# Decoupling the two spins with squares of Cholesky vectors: one N–H σ bond and one N–O σ bond of hydroxylamine

Hydroxylamine (H₃NO, SMILES NO). Bond lengths in Å: N–O 1.43; N–H3 1.02. We keep 4 electrons in 4 localized RHF/6-31G* orbitals, and freeze the other 14. Filled in the mean field: 1 = σ(N–H3), 2 = σ(N–O). Empty: 3 = σ*(N–O), 4 = σ*(N–H3). The exchange integrals (pq|pq) listed below are rounded up, to keep the repulsion positive.

H = Σ h_pq E_pq + ½ Σ (pq|rs) (E_pq E_rs − δ_qr E_ps), where E_pq = a†_p↑ a_q↑ + a†_p↓ a_q↓. It is defined by these rounded integrals, in millihartree, with h_pq = h_qp and (pq|rs) = (qp|rs) = (rs|pq). Any others are zero.
h11 = −2482, h22 = −2495, h33 = −1694, h44 = −1428, h12 = −180, h13 = −75, h14 = −242, h23 = −174, h24 = −33, h34 = −38
(11|11) = 779, (11|22) = 447, (11|33) = 490, (11|44) = 682, (22|22) = 765, (22|33) = 698, (22|44) = 418, (33|33) = 703, (33|44) = 459, (44|44) = 659
(12|12) = 19, (13|13) = 29, (14|14) = 171, (23|23) = 203, (24|24) = 14, (34|34) = 23
(11|12) = 13, (11|13) = 8, (11|14) = 54, (11|23) = 122, (11|24) = 25, (11|34) = 5, (22|12) = 33, (22|13) = 38, (22|14) = 99, (22|23) = −47, (22|24) = −2, (22|34) = 13, (33|12) = 23, (33|13) = 25, (33|14) = 125, (33|23) = −1, (33|24) = −5, (33|34) = 2, (44|12) = 5, (44|13) = 2, (44|14) = 12, (44|23) = 111, (44|24) = 19, (44|34) = −1
(12|13) = 21, (12|14) = 14, (12|23) = 9, (12|24) = 11, (12|34) = 15, (13|14) = 6, (13|23) = −2, (13|24) = 14, (13|34) = 21, (14|23) = 54, (14|24) = −8, (14|34) = −7, (23|24) = 8, (23|34) = −10, (24|34) = 15

Proved bounds are rounded outwards, and the gaps between them come from the printed numbers. Means, estimates and other approximate numbers below are rounded one at a time, so a list of them can miss its exact total in the last digit, and one that shows as zero may just be small. The bounds and gains that are used to compare choices come from unrounded coefficients, so a proof with rounded ones can differ from them. Choices that are combined are tuned again together, so their gains do not simply add.

The aim is to bound the lowest energy E of 4 electrons from below. Every level has a state with two electrons of each spin. One spin then has 6 states, against 36 for both together. So the plan is to pay for the repulsion between opposite spins with squares, and to solve what is left for each spin exactly.

## A trial state

H is small enough to diagonalize numerically, so we use the ground state and its energy to choose a short trial state, allowing up to seven configurations and 26 determinants in all. For an upper bound, mix these configurations, where |↑↓02⟩ means a†_1↑ a†_2↓ a†_4↑ a†_4↓ acting on the vacuum, and so on:
φ1 = |2200⟩
φ2 = |2020⟩
φ3 = |0202⟩
φ4 = |↑↑↓↓⟩ − 2|↑↓↑↓⟩ + |↑↓↓↑⟩ + |↓↑↑↓⟩ − 2|↓↑↓↑⟩ + |↓↓↑↑⟩
φ5 = |0022⟩
φ6 = |↑↓02⟩ − |↓↑02⟩
φ7 = |0220⟩
The determinant |2200⟩ has the energy −2·2482 − 2·2495 + 779 + 765 + 4·447 − 2·19 = −6660. By the Slater–Condon rules, the lower triangle of ⟨φi|H + 6660|φj⟩ is
φ1: 0
φ2: 203, 1692
φ3: 171, 0, 1882
φ4: 324, 234, 234, 23040
φ5: 0, 171, 203, 324, 3568
φ6: 16, 0, −258, 162, −4, 3934
φ7: 29, 19, 23, −90, 14, 0, 2136
Take ψ = 100 φ1 − 12 φ2 − 9 φ3 − φ4 + φ5 − φ6 − φ7. Then ⟨ψ|H + 6660|ψ⟩ = −442260 and ⟨ψ|ψ⟩ = 10241, so E ≤ −6660 − 442260/10241 ≤ −6703.1.

## The repulsion between the spins

For one spin, let δn1 be the occupation of orbital 1 less its value in φ1, let T12 = a†_1 a_2 + a†_2 a_1, and so on, and let X_pq be δn_p for p = q and T_pq for p < q. Then
H = −2438 + H↑ + H↓ + C, with C = Σ (pq|rs) X_pq↑ X_rs↓.
Here H↑ has all the terms that act only on up electrons, along with the mean field of the down electrons in φ1, and likewise H↓. Eliminate δn4, since the δn add up to zero, and factorize C by Cholesky's method, each time taking the largest remaining diagonal element among the T that excite φ1. With the vectors rounded, and their weights lowered to keep the rest positive,
C = 201 L1↑ L1↓ + 154 L2↑ L2↓ + 28 L3↑ L3↓ + 5 L4↑ L4↓ + C′
L1 = T23 + 0.05 δn1 − 0.78 δn2 − 0.55 δn3 + 0.04 T12 − 0.01 T13 + 0.27 T14 + 0.04 T24 − 0.05 T34
L2 = T14 + 0.25 δn1 + 0.83 δn2 + 0.91 δn3 + 0.08 T12 + 0.04 T13 − 0.07 T24 − 0.03 T34
L3 = T13 + 0.16 δn1 + 1.02 δn2 + 0.57 δn3 + 0.72 T12 + 0.01 T14 + 0.51 T24 + 0.73 T34
L4 = T24 + 1.07 δn1 − 3.61 δn2 − 3.17 δn3 + 0.22 T12 + 0.04 T13 + 0.08 T14 − 0.01 T23 + 0.83 T34
Exact elimination shows that the matrix of C′ is positive too, so C′ is a sum of more such terms.

## The plain squares

The square (L↑ + L↓)² shows that L↑ L↓ ≥ −½ L↑² − ½ L↓². Using this for every term cancels the repulsion within each spin too, and leaves each spin the one-electron operator
F = −2319.5 − 529 δn1 − 571.5 δn2 + 203 δn3 + 338.5 δn4 − 106 T12 − 0.5 T13 + 15 T14 − 18 T23 + 2.5 T24 − 9.5 T34
Its lowest eigenvalue, rounded down and checked in exact arithmetic, gives Onsager's bound, E ≥ −2438 − 2·2320.2 = −7078.4, which is about 375.3 below the upper bound. In φ1, each T_ia from a filled to an empty orbital has ⟨T_ia²⟩ = 1, so these squares have the mean Σ (ia|ia) = 29 + 171 + 203 + 14 = 417.

## Squares that nearly vanish

Let A be the anti-Hermitian partner of L, with a†_i a_a − a†_a a_i in place of each such T_ia, and no other terms. Then L + A annihilates φ1. For any w > 0 and any y,
w |L↑ + y A↑ + L↓/4w|² = ½ L↑ L↓ + w |L↑ + y A↑|² + L↓²/16w,
where |B|² = B†B, and the same square with the spins exchanged pays for the other half. The plain square has w = ¼ and y = 0. With y near 1, a larger w lowers φ1 less, but lowers the state that L excites more. Suppose that L has the weight K, and that the state excited by its first T lies Δ above φ1 in F. If nothing else mattered, the best values would be w = √(Δ² + K²)/4K and y = Δ/√(Δ² + K²), and would raise the bound by K + Δ − √(Δ² + K²).

That estimate takes each vector alone, and ignores all other states and terms. The last column is what each really adds to those above it, with every w and y tuned (computed, not proved).

| vector | K | Δ | estimated w | estimated gain | computed gain |
| --- | --- | --- | --- | --- | --- |
| L1 | 201 | 774.5 | 1.0 | 175.3 | 183.6 |
| L2 | 154 | 867.5 | 1.4 | 140.4 | 130.7 |
| L3 | 28 | 732 | 6.5 | 27.5 | 32.2 |
| L4 | 5 | 910 | 45.5 | 5.0 | 3.9 |

Treat L1, L2, L3 and L4, and keep the plain squares for the rest. Each spin is then left with the matrix F − Σ K (w |L + y A|² + L²/16w − ½ L²). Rounding can spoil the best w and y, so for a proof we tune them three times, with different safety margins, and keep the best rounded set.
Tuning gives (w, y) = (0.79, 0.91) for L1, (w, y) = (1.14, 0.96) for L2, (w, y) = (1.24, 1.09) for L3 and (w, y) = (0.63, 1) for L4. With one spin's occupations written in a row, the diagonal elements of its matrix are then about
1100: −2144, 1010: −2000, 0110: −1845, 1001: −1630, 0101: −2045, 0011: −2019
Its lowest eigenvector has a weight of about 0.99 on the mean field, and its lowest eigenvalue is at least −2145.2. So E ≥ −2438 − 2·2145.2 = −6728.4.

The lower bound is at most 25.3 below the upper bound. Evaluating each nonnegative part in ψ shows where that slack lies.

| part | slack |
| --- | --- |
| the squares for L1 | 3.2 |
| the squares for L2 | 2.0 |
| the squares for L3 | 4.4 |
| the squares for L4 | 1.3 |
| the plain squares for the rest of C | 7.5 |
| each spin's matrix, above its lowest eigenvalue | 6.8 |
| rounding of the total and of the rows above | 0.1 |

We also tried measuring each X in the squares from a new centre, found by a numerical search. A proof with the new centres raises the bound by only about 1.6, so keep the simpler one.

## Result

So −6728.4 ≤ E ≤ −6703.1 is proved for this Hamiltonian. The window is 25.3 millihartree wide, against the 43.1 by which the upper bound lies below the mean-field determinant. Diagonalizing in floating point gives E ≈ −6703.9, which isn't part of the proof.

# The same method for one N–H σ bond and one N–O σ bond of hydroxylamine with its N–O bond stretched to 1.85 Å

Hydroxylamine (H₃NO, SMILES NO), with its N–O bond stretched from 1.43 to 1.85 Å. Bond lengths in Å: N–H3 1.02. We keep 4 electrons in 4 localized RHF/6-31G* orbitals, and freeze the other 14. Filled in the mean field: 1 = σ(N–H3), 2 = σ(N–O). Empty: 3 = σ*(N–O), 4 = σ*(N–H3). The exchange integrals (pq|pq) listed below are rounded up, to keep the repulsion positive.

H = Σ h_pq E_pq + ½ Σ (pq|rs) (E_pq E_rs − δ_qr E_ps), where E_pq = a†_p↑ a_q↑ + a†_p↓ a_q↓. It is defined by these rounded integrals, in millihartree, with h_pq = h_qp and (pq|rs) = (qp|rs) = (rs|pq). Any others are zero.
h11 = −2402, h22 = −1890, h33 = −1663, h44 = −1341, h12 = −87, h13 = −52, h14 = −198, h23 = −217, h24 = −24, h34 = −44
(11|11) = 782, (11|22) = 392, (11|33) = 468, (11|44) = 681, (22|22) = 584, (22|33) = 566, (22|44) = 361, (33|33) = 610, (33|44) = 430, (44|44) = 660
(12|12) = 20, (13|13) = 31, (14|14) = 170, (23|23) = 207, (24|24) = 12, (34|34) = 21
(11|12) = −3, (11|13) = 3, (11|14) = 57, (11|23) = 147, (11|24) = 21, (11|34) = −2, (22|12) = 26, (22|13) = 26, (22|14) = 75, (22|23) = −54, (22|24) = −5, (22|34) = 10, (33|12) = 19, (33|13) = 18, (33|14) = 114, (33|23) = 15, (33|24) = −5, (33|34) = 1, (44|12) = −7, (44|13) = −1, (44|14) = 7, (44|23) = 130, (44|24) = 19, (44|34) = −6
(12|13) = 23, (12|14) = 13, (12|23) = 3, (12|24) = 9, (12|34) = 15, (13|14) = 6, (13|23) = 1, (13|24) = 13, (13|34) = 21, (14|23) = 57, (14|24) = −10, (14|34) = −5, (23|24) = 9, (23|34) = −10, (24|34) = 13

The aim is to bound the lowest energy E of 4 electrons from below. Every level has a state with two electrons of each spin. One spin then has 6 states, against 36 for both together.

## A trial state

H is small enough to diagonalize numerically, so we use the ground state and its energy to choose a short trial state, allowing up to seven configurations and 26 determinants in all. For an upper bound, mix these configurations, where |2↑↓0⟩ means a†_1↑ a†_1↓ a†_2↑ a†_3↓ acting on the vacuum, and so on:
φ1 = |2200⟩
φ2 = |2020⟩
φ3 = |0202⟩
φ4 = |↑↑↓↓⟩ − 2|↑↓↑↓⟩ + |↑↓↓↑⟩ + |↓↑↑↓⟩ − 2|↓↑↓↑⟩ + |↓↓↑↑⟩
φ5 = |0022⟩
φ6 = |2↑↓0⟩ − |2↓↑0⟩
φ7 = |20↑↓⟩ − |20↓↑⟩
The determinant |2200⟩ has the energy −2·2402 − 2·1890 + 782 + 584 + 4·392 − 2·20 = −5690. By the Slater–Condon rules, the lower triangle of ⟨φi|H + 5690|φj⟩ is
φ1: 0
φ2: 207, 762
φ3: 170, 0, 1892
φ4: 342, 252, 252, 17496
φ5: 0, 170, 207, 342, 2630
φ6: 0, 138, 0, 234, 0, 1114
φ7: 18, −106, 0, 408, −12, −20, 2424
Take ψ = 200 φ1 − 51 φ2 − 17 φ3 − 3 φ4 + 5 φ5 + 6 φ6 − 3 φ7. Then ⟨ψ|H + 5690|ψ⟩ = −3143142 and ⟨ψ|ψ⟩ = 43113, so E ≤ −5690 − 3143142/43113 ≤ −5762.9.

## The repulsion between the spins

For one spin, let δn1 be the occupation of orbital 1 less its value in φ1, let T12 = a†_1 a_2 + a†_2 a_1, and so on, and let X_pq be δn_p for p = q and T_pq for p < q. Then
H = −2150 + H↑ + H↓ + C, with C = Σ (pq|rs) X_pq↑ X_rs↓.
Eliminate δn4, since the δn add up to zero, and factorize C by Cholesky's method, each time taking the largest remaining diagonal element among the T that excite φ1. With the vectors rounded, and their weights lowered to keep the rest positive,
C = 205 L1↑ L1↓ + 152 L2↑ L2↓ + 30 L3↑ L3↓ + 4 L4↑ L4↓ + C′
L1 = T23 + 0.08 δn1 − 0.89 δn2 − 0.56 δn3 + 0.01 T12 + 0.28 T14 + 0.04 T24 − 0.05 T34
L2 = T14 + 0.29 δn1 + 0.77 δn2 + 0.9 δn3 + 0.08 T12 + 0.04 T13 − 0.08 T24 − 0.01 T34
L3 = T13 + 0.07 δn1 + 0.73 δn2 + 0.44 δn3 + 0.73 T12 + 0.03 T23 + 0.44 T24 + 0.68 T34
L4 = T24 + 0.81 δn1 − 3.47 δn2 − 2.92 δn3 + 0.05 T12 + 0.06 T13 − 0.03 T14 + 0.08 T23 + 0.88 T34
Exact elimination shows that the matrix of C′ is positive too, so C′ is a sum of more such terms.

## The plain squares

The square (L↑ + L↓)² shows that L↑ L↓ ≥ −½ L↑² − ½ L↓². Using this for every term cancels the repulsion within each spin too, and leaves each spin the one-electron operator
F = −1980 − 555.5 δn1 − 349.5 δn2 − 29.5 δn3 + 311.5 δn4 − 48 T12 − 3.5 T13 + 19 T14 − 29.5 T23 − 0.5 T24 − 33 T34
Its lowest eigenvalue, rounded down and checked in exact arithmetic, gives Onsager's bound, E ≥ −2150 − 2·1983.2 = −6116.4, which is about 353.5 below the upper bound. In φ1, each T_ia from a filled to an empty orbital has ⟨T_ia²⟩ = 1, so these squares have the mean Σ (ia|ia) = 31 + 170 + 207 + 12 = 420.

## Squares that nearly vanish

The last column is what each really adds to those above it, with every w and y tuned (computed, not proved).

| vector | K | Δ | estimated w | estimated gain | computed gain |
| --- | --- | --- | --- | --- | --- |
| L1 | 205 | 320 | 0.5 | 145.0 | 147.0 |
| L2 | 152 | 867 | 1.4 | 138.8 | 133.7 |
| L3 | 30 | 526 | 4.4 | 29.1 | 17.8 |
| L4 | 4 | 661 | 41.3 | 4.0 | 5.9 |

Treat L1, L2, L3 and L4, and keep the plain squares for the rest.
Tuning gives (w, y) = (0.39, 0.79) for L1, (w, y) = (1.28, 0.99) for L2, (w, y) = (0.52, 0.89) for L3 and (w, y) = (0.72, 1.47) for L4. With one spin's occupations written in a row, the diagonal elements of its matrix are then about
1100: −1825, 1010: −1783, 0110: −1571, 1001: −1443, 0101: −1781, 0011: −1775
Its lowest eigenvector has a weight of about 0.89 on the mean field, and its lowest eigenvalue is at least −1831.1. So E ≥ −2150 − 2·1831.1 = −5812.2.

The lower bound is at most 49.3 below the upper bound.

| part | slack |
| --- | --- |
| the squares for L1 | 8.8 |
| the squares for L2 | 3.3 |
| the squares for L3 | 9.8 |
| the squares for L4 | 2.6 |
| the plain squares for the rest of C | 9.8 |
| each spin's matrix, above its lowest eigenvalue | 14.9 |
| rounding of the total and of the rows above | 0.1 |

## Recentring

Each spin can now move away from the mean field without paying for the repulsion between the two spins' displacements. To make it pay, measure each X from a new centre x. Then
C = Σ (pq|rs) [(X↑ − x)_pq (X↓ − x)_rs + x_pq (X↑ + X↓ − x)_rs].
Treat the first term as before, with the same A, and give each spin its own linear term and half of the constant. The best centres are the means of the X in the lowest state, or mixture of states, that results.

In the present eigenvector, the largest means are about −0.13 for T13, −0.16 for T14 and 0.56 for T23. A numerical search leads to the centres −0.01 for δn1, −0.09 for δn2, 0.1 for δn3, 0.04 for T12, −0.02 for T13, −0.02 for T14, 0.01 for T23, 0.01 for T24 and 0.01 for T34.
Tuning gives (w, y) = (0.43, 0.79) for L1, (w, y) = (1.12, 0.99) for L2, (w, y) = (0.67, 1.01) for L3 and (w, y) = (0.63, 1.2) for L4. With one spin's occupations written in a row, the diagonal elements of its matrix are then about
1100: −1822, 1010: −1801, 0110: −1589, 1001: −1420, 0101: −1685, 0011: −1718
Its lowest eigenvector has a weight of about 0.98 on the mean field, and its lowest eigenvalue is at least −1823.7. So E ≥ −2150 − 2·1823.7 = −5797.4.

The lower bound is at most 34.5 below the upper bound.

| part | slack |
| --- | --- |
| the squares for L1 | 5.4 |
| the squares for L2 | 3.8 |
| the squares for L3 | 7.9 |
| the squares for L4 | 1.6 |
| the plain squares for the rest of C | 9.6 |
| each spin's matrix, above its lowest eigenvalue | 6.1 |
| rounding of the total and of the rows above | 0.1 |

## Result

So −5797.4 ≤ E ≤ −5762.9 is proved for this Hamiltonian. The window is 34.5 millihartree wide, against the 72.9 by which the upper bound lies below the mean-field determinant. Diagonalizing in floating point gives E ≈ −5764.3, which isn't part of the proof.